A moment hierarchy for Mn₁₀ as a square trapezohedron

All 10 sites are Mn³⁺ (s = 2). H = Σ J Sᵢ·Sⱼ over 16 bonds (model values, cm⁻¹):
J = 12 on 1–2, 1–8, 2–3, 3–4, 4–5, 5–6, 6–7, 7–8
J = 10 on 1–9, 2–10, 3–9, 4–10, 5–9, 6–10, 7–9, 8–10
It has 9,765,625 states and 16 site symmetries. Enclose its ground-state energy E₀.

Bounds are rounded outwards (lower ones down, upper ones up). Gaps and percentages come from the printed bounds.

Luttinger–Tisza. As a matrix, J + diag(μ) ⪰ 0 for μ = 34 on {1…8} and 40 on {9,10}. Then H + ½Σ μSᵢ² is a sum of squares, and E₀ ≥ −½Σ μ s(s+1) = −½(8×34×6 + 2×40×6) ≥ −1056.00. With s² instead, unentangled states have ⟨H⟩ ≥ −704.00.

Or split H into solvable pieces and their symmetry images, and add up the minima. S(A) sums the spins on the sites A:
  4 S₉·S(1,3,5,7) ≥ −4×2×(8 + 1) = −72; likewise S₁₀·S(2,4,6,8)
  6 S₁·S(2,8,9) ≥ −6×2×(6 + 1) = −84 [8 images]
Pairs in several pieces get their full J: 2×6 = 12 on 1–2; 6 + 4 = 10 on 1–9 (and pairs equivalent by symmetry). So E₀ ≥ −2×72 − 8×84 = −816. Luttinger–Tisza's optimum would make 4 S₉·S(1,3,5,7) ≈ −96, below its minimum.

From above, couple spins of sizes a and b to c (a ⊗ b → c), step by step. In a coupled state Sᵢ acts as gᵢS(A) (projection theorem), with g = 1 at first. Joining A to B adds the energy K times the product S(A)·S(B), where K = Σ J gᵢgⱼ over the bonds between them:
  Align S(1,3,5,7) to 8: g = 1/4.
  Align S(2,4,6,8) to 8: g = 1/4.
  S(1,3,5,7) with S₉, 8 ⊗ 2 → 6: product (42 − 72 − 6)/2 = −18, K = 4×10×(1/4) = 10, energy −180; g scales by (72 − 18)/42 = 9/7 and −2/7.
  S(1,3,5,7,9) with S₁₀, 6 ⊗ 2 → 8: product (72 − 42 − 6)/2 = 12, K = 0, energy 0; g scales by (42 + 12)/72 = 3/4 and 1/4.
  S(1,3,5,7,9,10) with S(2,4,6,8), 8 ⊗ 8 → 0: product (0 − 72 − 72)/2 = −72, K = 8×12×(27/112)×(1/4) + 4×10×(1/4)×(1/4) = 58/7, energy −4176/7.
So E₀ ≤ −180 − 4176/7 = −5436/7, with S = 0.

Matrix-product states of spin 0 keeping 10, 30, 100 and 300 multiplets (2 s) certify E₀ ≤ −794.68, −797.16, −797.202 and −797.202. From below, minimize ⟨H⟩ over moments that obey ⟨O†O⟩ ≥ 0 for O in a growing span of operators, and two commutator conditions that any ground state meets. Quadratics are Sᵢ·Sⱼ, Sᵢ×Sⱼ and the symmetric traceless tensors SᵢᵃSⱼᵇ (also with i = j). Gaps are relative to the best trial energy, −797.202:
  the identity and the 10 spins, which is Luttinger–Tisza with the best μ (7 moments, <0.1 s): E₀ ≥ −1056.00, gap 32%
  + quadratics on the 16 bonds (50 moments, <0.1 s): E₀ ≥ −801.97, gap 0.60%
  + quadratics on 36 pairs within distance 2 (98 moments, <0.1 s): E₀ ≥ −798.36, gap 0.15%
  + quadratics on all 45 pairs (99 moments, <0.1 s): no gain at this precision
  + ⟨[H, Sᵢ·Sⱼ×Sₖ]⟩ = 0 (99 moments, <0.1 s): E₀ ≥ −798.30, gap 0.14%
  + ⟨[O†, [H, O]]⟩ ≥ 0 (99 moments, 0.2 s): E₀ ≥ −797.87, gap 0.084%
  + Sᵢ(Sⱼ·Sₖ) and Sᵢ·Sⱼ×Sₖ on connected sites (535 moments, 0.5 s): E₀ ≥ −797.242, gap 0.0050%
So −79.7242 ≤ E₀/10 ≤ −79.7202. Entanglement gains at least −704 + 797.202 = 93.202 cm⁻¹, and the enclosure's width, 0.04, is 0.043% of that.

The quadratics gain 257.64 in reaching −798.36. That bound falls to −818.15 (8% of the gain lost) without Sᵢ·Sⱼ, falls to −956.54 (61% of the gain lost) without Sᵢ×Sⱼ and barely changes without the tensors.

Uncertified mean ⟨Sᵢ·Sⱼ⟩ in the last relaxation (trial state in brackets):
  distance 1: −4.63 (−4.63) on 8 pairs like 1–2, −4.41 (−4.41) on 8 pairs like 1–9
  distance 2: 3.85 (3.85) on 8 pairs like 1–3, 3.69 (3.69) on 4 pairs like 1–5, 3.87 (3.87) on 8 pairs like 1–10
  distance 3: −3.79 (−3.79) on 8 pairs like 1–4, −3.85 (−3.86) on 9–10
The pieces' gap of 2.4% arises as the trial state's unrounded correlations give 4 S₉·S(1,3,5,7) ≈ −70.5 against −72 and 6 S₁·S(2,8,9) ≈ −82.0 against −84.

With ⟨H⟩ at most the trial energy, quadratics and commutators certify that in any ground state ⟨Sᵢ·Sⱼ⟩, averaged over the 8 pairs like 1–9, is in [−4.42, −4.39], below the unentangled limit −4. Likewise S(S+1) ≤ 0.3, so the total spin is 0. As no loop is frustrated, Lieb–Mattis agrees.